Free energy of the lattice gas with at most two particles to a bond on the checkerboard lattice

The infinite checkerboard lattice has sites A and B in each cell (x,y). The bonds are A–A(1,0), A–B, A–B(1,0), A–B(0,−1), A–B(1,−1), B–B(0,1) and their translates, where a bare letter means cell 0. Each site holds n = 0 to 2 particles, and cᵢⱼ is 1 if nᵢ + nⱼ > 2 and otherwise 0. The Boltzmann weight has a factor (1 − cᵢⱼ) for each bond and (2/3)^nᵢ for each site. Z sums these weights on a box of N sites with free boundaries. Bound p = lim (ln Z)/N, which is −βf per site.

Bounds are rounded outwards (lower ones down, upper ones up). Gaps and percentages come from the printed numbers, unless stated otherwise.

Give the states 0, 1, 2 independent probabilities (3/5, 2/5, 0) on every site, which breaks no exclusion. By Gibbs–Bogoliubov, p is at least any state's entropy plus its mean log weight, here 0.6730 + (2/5) ln(2/3), so p ≥ 0.5108.

Order the sites by y, then x, then letter, and write the weight as a product of one factor W per site, which depends on that site and on a few earlier ones, its shield. Summing over the last site turns its W into a number R(shield), and so on backwards, so each site multiplies Z by between min R and max R. Moving a positive factor from some sites in one W to their translates in another leaves p unchanged, and can make R more even. Each site is numbered 0, and its shield 1, 2, … is the first k of its list.
A: A(−1,0), B(1,−1), B(0,−1), B(2,−1), B(−1,0), B(3,−1), B(−2,0), B(4,−1)
B: A, A(−1,0), B(0,−1), B(−1,0), B(−2,0), B(1,−1), B(2,−1), B(−3,0)
States that break an exclusion within the shield cannot occur, and are left out.

With nothing moved, only the sites that interact with site 0 matter.
A: With the exclusion already obeyed on 1–3, W = (1 − c₀₁)(1 − c₀₂)(1 − c₀₃) · (2/3)^n₀, so R(000) = 1 + 2/3 + 4/9 = 19/9, R(001) = R(010) = R(011) = R(100) = R(101) = R(110) = R(111) = 1 + 2/3 = 5/3, and otherwise R = 1.
B: With the exclusion already obeyed on 1–2, 1–3 and 2–3, W = (1 − c₀₁)(1 − c₀₂)(1 − c₀₃) · (2/3)^n₀, so R(000) = 1 + 2/3 + 4/9 = 19/9, R(002) = R(020) = R(200) = 1, and otherwise R = 5/3.
Hence 1 × 1 ≤ e^(2p) ≤ 19/9 × 19/9, and 0.000 ≤ p ≤ 0.748.

At k = 3, move factors from 1 of A to 0 of A; 2 of A to 0 of B; 3 of A to 0 of B; 1 of B to 0 of A; 2 of B to 0 of A and 3 of B to 0 of B.
A: With the exclusion already obeyed on 1–3, W = (1 − c₀₁)(1 − c₀₂)(1 − c₀₃) · (2/3)^n₀ · (12/13)^(n₀² − n₁² − n₂² − n₃²) · (7/8)^(2n₀²), so R(000) = 1.582, R(001) = R(010) = R(100) = 1.594, R(002) = R(020) = R(200) = 1.377, R(011) = R(101) = R(110) = 1.727, R(022) = R(220) = 1.897, R(111) = 1.870, R(121) = 1.616, and otherwise R = 1.492.
B: With the exclusion already obeyed on 1–2, 1–3 and 2–3, W = (1 − c₀₁)(1 − c₀₂)(1 − c₀₃) · (2/3)^n₀ · (12/13)^(2n₀²) · (8/7)^(−n₀² + n₁² + n₂² + n₃²), so R(000) = 1 + 0.497 + 0.137 = 1.634, R(001) = R(010) = R(100) = 1.143 + 0.568 = 1.711, R(002) = R(020) = R(200) = 1.706, R(011) = R(101) = R(110) = 1.306 + 0.649 = 1.955, R(111) = 1.493 + 0.742 = 2.235.
Hence, rounding outwards, 1.377 × 1.634 ≤ e^(2p) ≤ 1.898 × 2.235, and 0.405 ≤ p ≤ 0.723.

Next, arbitrary moved factors are optimized for each side separately, the lower one by a local search. The upper bound is then the Markov entropy decomposition, which replaces the entropy per site by that of a site given its shield. Gaps are relative to Δ ≈ 0.524, the midpoint of the best bounds.
k | shield states | p ≥ | p ≤ | gap/Δ | time
3 | 29 | 0.517 | 0.532 | 2.9% | 0.1 s
4 | 81 | 0.52332 | 0.52419 | 0.17% | 0.2 s
5 | 207 | 0.52339 | 0.52414 | 0.14% | 0.6 s
6 | 573 | 0.52359 | 0.52394 | 0.067% | 1 s
7 | 1,719 | 0.52366 | 0.52380 | 0.027% | 6 s
8 | 5,157 | 0.523717 | 0.523732 | 0.0029% | 34 s

Adding B(2,−1) for A and B(−1,0) for B at k = 4 divides the gap by 17, while adding B(−1,0) for A and B(−2,0) for B at k = 5 removes 14% of it. The Bethe approximation, 0.52439, lies 0.13% of Δ above the best upper bound. At k = 6, the upper bound is 0.748 with nothing moved, 0.5523 with one-site factors, 0.52737 with pairs, 0.52401 with triples and 0.52394 with four-site factors, as with all factors. Leaving one site that doesn't interact with site 0 out of a k = 6 shield raises the unrounded upper bound by these shares of Δ: for A, B(2,−1) 1.2%, B(−1,0) 0.019%, B(3,−1) 0.0067%; for B, B(−1,0) 0.72%, B(−2,0) 0.0079%, B(1,−1) 0.031%.

The local distribution that attains the k = 8 upper bound has, uncertified, ⟨nᵢ⟩ = 0.390, against 0.400 in the product state. With the weight (2/3)^(nᵢ) changed to w^(nᵢ), w = 400/603 gives p ≤ 0.521787 and w = 67/100 gives p ≤ 0.525682. As p is convex in ln w, with slope ⟨nᵢ⟩, chords to p ≥ 0.523717 prove 0.3869 ≤ ⟨nᵢ⟩ ≤ 0.3940, averaged over sites. For the entropy s = p − ⟨nᵢ⟩ ln(2/3) that means 0.6805 ≤ s ≤ 0.6835, out of ln 3 = 1.099.